The best shape of cluster for the attractive Hubbard model on the honeycomb bilayer at n = 1

Spin-½ electrons move on an infinite two-dimensional lattice with sites A, B, C and D in each cell. Each cell's bonds, with the far end's cell offset in brackets, are of two types:
  α: A–B, C–D, B–A(1,0), D–C(1,0), B–A(0,1), D–C(0,1), with t = 1
  β (between the layers): A–C, B–D, with t = 0.5
Each site has four bonds.

  H = −Σ_bonds t T_ij + Σ_sites (U/2) q_i²,

with T_ij = Σ_σ (c†_iσ c_jσ + h.c.) and q_i = n_i − 1. Here U = −4. There is n = 1 electron per site, and e is the ground-state energy per site.

Which of these clusters of five sites gives the highest lower bound on e? Sites are named by position, so B10 is site B of cell (1,0).
  (a) A00 B00 C00 A01 C01
  (b) A01 B01 C01 B10 A11
  (c) A01 B01 D01 B10 A11
  (d) A01 B01 D01 D10 C11
  (e) A00 B00 C00 A01 A10
  (f) A00 B00 D00 A01 C10
  (g) A00 B00 D00 A01 A10
  (h) A00 B00 C00 D00 A01

Bounds are rounded outwards (lower ones down, upper ones up). Gaps come from the printed numbers.

Averaging a ground state over the lattice's symmetries keeps its energy and gives equivalent terms equal means. All sites are equivalent. So if a cluster operator h has the same total coefficient, for each type of term, as one cell of H, then 4e = ⟨h⟩, which is at least the lowest level λ of h over all sectors of particle number and Sᶻ. Particle–hole symmetry makes a chemical potential unnecessary. A cluster's means refer to the lowest state of h, or to a mixture if there are several. A cell has six α bonds and two β bonds, so with the sites numbered as listed, equal weights are:
cluster | bonds | shape | weight of a bond (α, β) | of a site
(a) | α 12 24, β 13 45 | path | 3, 1 | 4/5
(b) | α 12 25 45, β 13 | path | 2, 2 | 4/5
(c) | α 12 25 45, β 23 | tree | 2, 2 | 4/5
(d) | α 12 35 45, β 23 | path | 2, 2 | 4/5
(e) | α 12 24 25, β 13 | tree | 2, 2 | 4/5
(f) | α 12 24 35, β 23 | tree | 2, 2 | 4/5
(g) | α 12 24 25, β 23 | star | 2, 2 | 4/5
(h) | α 12 25 34, β 13 24 | 4-ring, one dangling site | 2, 1 | 4/5

Upper bounds come from trial states. Uncorrelated sites, filled at random so as to minimize just the on-site terms, have energy −2. A Hartree–Fock state (densities that differ by up to 1.35 on equivalent sites) gives e ≤ −2.7073. Separate strips holding 7/8 of the bonds, in matrix-product states of bond dimension 120, give e ≤ −2.6630. A gap is the distance from a lower bound to −2.7073, relative to the energy −2 + 2.7073 = 0.7073 gained over the uncorrelated sites.

N lists the particle numbers in one optimal mixture, with uncertified probabilities.
cluster | equal weights | optimized weights | gap | N | seconds
(a) | −3.7541 | −3.5477 | 119% | 4 (0.46), 5 (0.08), 6 (0.46) | 0.1
(b) | −3.6467 | −3.5015 | 112% | 4 (0.50), 6 (0.50) | 0.2
(c) | −3.6301 | −3.3695 | 94% | 4 (0.41), 5 (0.18), 6 (0.41) | 0.1
(d) | −3.7312 | −3.5576 | 120% | 4 (0.46), 5 (0.08), 6 (0.46) | 0.1
(e) | −3.4584 | −3.3299 | 88% | 4 (0.50), 6 (0.50) | 0.1
(f) | −3.7155 | −3.3963 | 97% | 2 (0.013), 3 (0.064), 4 (0.395), 5 (0.061), 6 (0.394), 7 (0.064), 8 (0.009) | 0.1
(g) | −3.3252 | −3.0616 | 50% | 2 (0.21), 3 (0.07), 4 (0.18), 5 (0.08), 6 (0.18), 7 (0.07), 8 (0.21) | <0.1
(h) | −3.6812 | −3.3926 | 97% | 4 (0.495), 5 (0.009), 6 (0.496) | 0.2

Cluster (g) is best either way. More bonds do not settle it: (h) has 5, against 4 in (g). Reweighting helps (f) most, by 0.3192.

The weights of (d) round to
  h = −0.49 T_12 − 3.11 T_35 − 2.4 T_45 − T_23 + 0.12 q_1² − 0.98 q_2² − 2.01 q_3² − 0.46 q_4² − 4.67 q_5².
With 0, 1, 2, … electrons the lowest levels are about −8.00, −9.48, −13.22, −13.60, −14.231, −14.227, −14.231, −13.60, −13.22, −9.48, −8.00. The proved minimum gives e ≥ −14.2306/4 ≥ −3.5577. A separate certificate, not shown, has less rounded coefficients, and its own minimum over all particle numbers gives −3.5576.

The weights of (e) round to
  h = −2.57 T_12 − 3.43(T_24 + T_25)/2 − T_13 − 2.44 q_1² − 4.97 q_2² − 0.35 q_3² − 0.24(q_4² + q_5²)/2.
The levels are about −8.00, −9.30, −12.42, −12.63, −13.320, −13.26, −13.320, −12.63, −12.42, −9.30, −8.00. The proved minimum gives e ≥ −13.3196/4 = −3.3299.

For (g), h is the sum over rows of the coefficient times the average of the operators.
operators | equal share | mean at equal shares (uncertified) | optimized coefficient, rounded
q_i², total −8:
  q_1², q_4², q_5² | 3/5 | 0.81 | 0
  q_2² | 1/5 | 0.59 | −8
  q_3² | 1/5 | 0.95 | 0
The terms that leave no choice add −6(T_12 + T_24 + T_25)/3 − T_23.
The levels are about −8.00, −9.39, −12.246, −12.246, −12.246, −12.246, −12.246, −12.246, −12.246, −9.39, −8.00. The proved minimum gives e ≥ −12.2463/4 ≥ −3.0616. Equal weights let ⟨q_3²⟩ exceed ⟨q_2²⟩ by 0.36, and the optimum brings both to about 0.74.

The gap 0.3543 of (g) splits among the terms of H by the difference of their uncertified means:
term | coefficient per site | mean in the bound | in the best trial state | part of the gap
T_ij on α bonds | −1.5 | 0.9701 | 0.7879 | 0.273
T_ij on β bonds | −0.25 | 0.4851 | 0.2704 | 0.054
q_i² | −2 | 0.7425 | 0.7290 | 0.027

Two shapes can share H, each adding its own λ. Pairing (g) with (a), (b), (c), (d), (e), (f) or (h) gains nothing at this precision.

Result: −3.0616 ≤ e ≤ −2.7073, a gap of 50%. The lower bound comes from cluster (g), as worked above.

With U tripled, the optimized bounds become (a) −6.7242, (b) −6.6960, (c) −6.6048, (d) −6.7355, (e) −6.5722, (f) −6.6527, (g) −6.4513 and (h) −6.6478, so the lead is unchanged.